Certifying the spin gap of a sawtooth ring of 5 triangles in the Hubbard model

The 10 sites have one orbital each, and the 15 bonds are 1–2–3–4–5, 1–5, 1–6, 1–7, 2–6, 2–8, 3–8, 3–9, 4–9, 4–10, 5–7 and 5–10. The Hamiltonian is H = −t Σ hᵢⱼ + U Σ nᵢ↑nᵢ↓, where hᵢⱼ = Σσ (c†ᵢσ cⱼσ + h.c.) hops along a bond. Here t = 1 and U = 2, so energies are in units of t.

For six electrons in this finite lattice model, E(S) is the lowest energy with total spin S. Which spin lies lowest, and by how much?

Bounds are rounded outwards (lower ones down, upper ones up). Gaps and percentages come from the rounded numbers.

The one-electron levels are −3.236, −1.956 (twice), −0.209 (twice), 1.236, 1.338 (twice) and 1.827 (twice), so six free electrons close a shell below a gap of 1.747.

S | multiplets | free electrons | E(S) ≤ (numerical eigenvector)
0 | 4,950 | −14.30 | −12.680
1 | 6,930 | −12.55 | −11.234
2 | 2,310 | −10.80 | −10.013
3 | 210 | −6.33 | −6.330

The trial states suggest Δ = E(1) − E(0) ≈ 1.446, but a positive lower bound on Δ needs a lower bound on E(1) above −12.680. We minimize ⟨H⟩ over moments for which ⟨A†B⟩ is a positive semidefinite matrix, and verify the dual solution in interval arithmetic. The sector enters as ⟨A†Z⟩ = 0 for Z = Σnᵢ − 6 and the total Sᶻ − S and S⁺, which annihilate a multiplet's top state. Moments are averaged over the 10 permutations of the sites that preserve H. Rung 0 draws A and B from 1, cᵢσ, nᵢ, nᵢ↑nᵢ↓, cᵢ↑cᵢ↓ and the spins Sᵢ, and each later rung adds a family, all together with adjoints, spin-rotated images and i ↔ j.

rung | added | moments | seconds | E(0) ≥ | E(1) ≥ | Δ ≥ | Δ ≤
0 | – | 49 and 85 | 0.06 | −14.298 | −12.551 | 0.129 | 3.064
1 | nᵢ↓cᵢ↑ on the 10 sites | 66 and 119 | 0.07 | −12.856 | −11.862 | 0.818 | 1.622
2 | Sᶻᵢcⱼ↑ + S⁻ᵢcⱼ↓ on the 15 bonds | 158 and 312 | 0.3 | −12.741 | −11.563 | 1.117 | 1.507
3 | Sᶻᵢcₖ↑ + S⁻ᵢcₖ↓ on the 20 pairs i, k two bonds apart | 381 and 810 | 2.7 | −12.711 | −11.501 | 1.179 | 1.477
4 | c†c and cc on all 45 pairs (the D, Q and G conditions) | 622 and 1444 | 12 | −12.696 | −11.300 | 1.380 | 1.462
5 | c†ⱼ↓cᵢ↑cᵢ↓ on the 15 bonds | 809 and 1845 | 15 | −12.692 | −11.293 | 1.387 | 1.458
6 | nᵢcⱼ↑ on the 15 bonds | 1060 and 2363 | 27 | −12.688 | −11.286 | 1.394 | 1.454

Rung 0 is the first to prove Δ > 0, and the last bracket is 4.1% as wide as the expected gap. For the other spins, rung 0 without the condition on S⁺ gives E(S) ≥ −10.803 for all S ≥ 2. So the ground state is a singlet, and these bounds put every other spin at least 1.394 higher. The differences of each rung's two lower bounds, 0.994, 1.178, 1.210, 1.396, 1.399 and 1.402 from rung 1 on, are only estimates. At rung 5, a rotation-invariant mixture with only ⟨S²⟩ ≥ 2 has 809 moments and gives E(1) ≥ −11.916, a loss of 0.623. Keeping Sᶻ = 1 but dropping the condition on S⁺ gives −11.293, with no loss at these digits.

Some uncertified moments at rung 6, beside the symmetry-averaged trial states', are:

moment | S = 0, optimum | S = 0, trial | S = 1, optimum | S = 1, trial
⟨Sᶻ₁⟩ | 0.000 | 0.000 | 0.062 | 0.061
⟨Sᶻ₆⟩ | 0.000 | 0.000 | 0.138 | 0.139
⟨h₁₂⟩ | 0.816 | 0.817 | 0.737 | 0.741
⟨h₁₆⟩ | 0.992 | 0.992 | 0.857 | 0.859
electrons per orbital at −3.236 | 1.979 | 1.979 | 1.968 | 1.973
electrons per orbital at −1.956 | 1.963 | 1.966 | 1.477 | 1.481
electrons per orbital at −0.209 | 0.016 | 0.014 | 0.505 | 0.500
electrons per orbital at 1.236 | 0.012 | 0.012 | 0.014 | 0.014

For other values of U the first rungs give these lower bounds on Δ.

U | E(0) ≤ | E(1) ≤ | difference | rung 1 | rung 2 | rung 3 | rung 4 | rung 5 | rung 6
−8 | −28.351 | −23.540 | 4.811 | 2.828 | 3.276 | 3.454 | 4.068 | 4.206 | 4.297
−2 | −16.600 | −14.483 | 2.117 | 1.384 | 1.554 | 1.611 | 2.016 | 2.036 | 2.046
1 | −13.412 | −11.824 | 1.588 | 1.268 | 1.406 | 1.443 | 1.568 | 1.571 | 1.574
4 | −11.585 | −10.374 | 1.211 | 0.119 | 0.676 | 0.767 | 1.028 | 1.042 | 1.058
8 | −10.325 | −9.409 | 0.916 | −0.742 | 0.165 | 0.276 | 0.538 | 0.558 | 0.593
16 | −9.288 | −8.623 | 0.665 | −1.520 | −0.245 | −0.131 | 0.090 | 0.123 | 0.183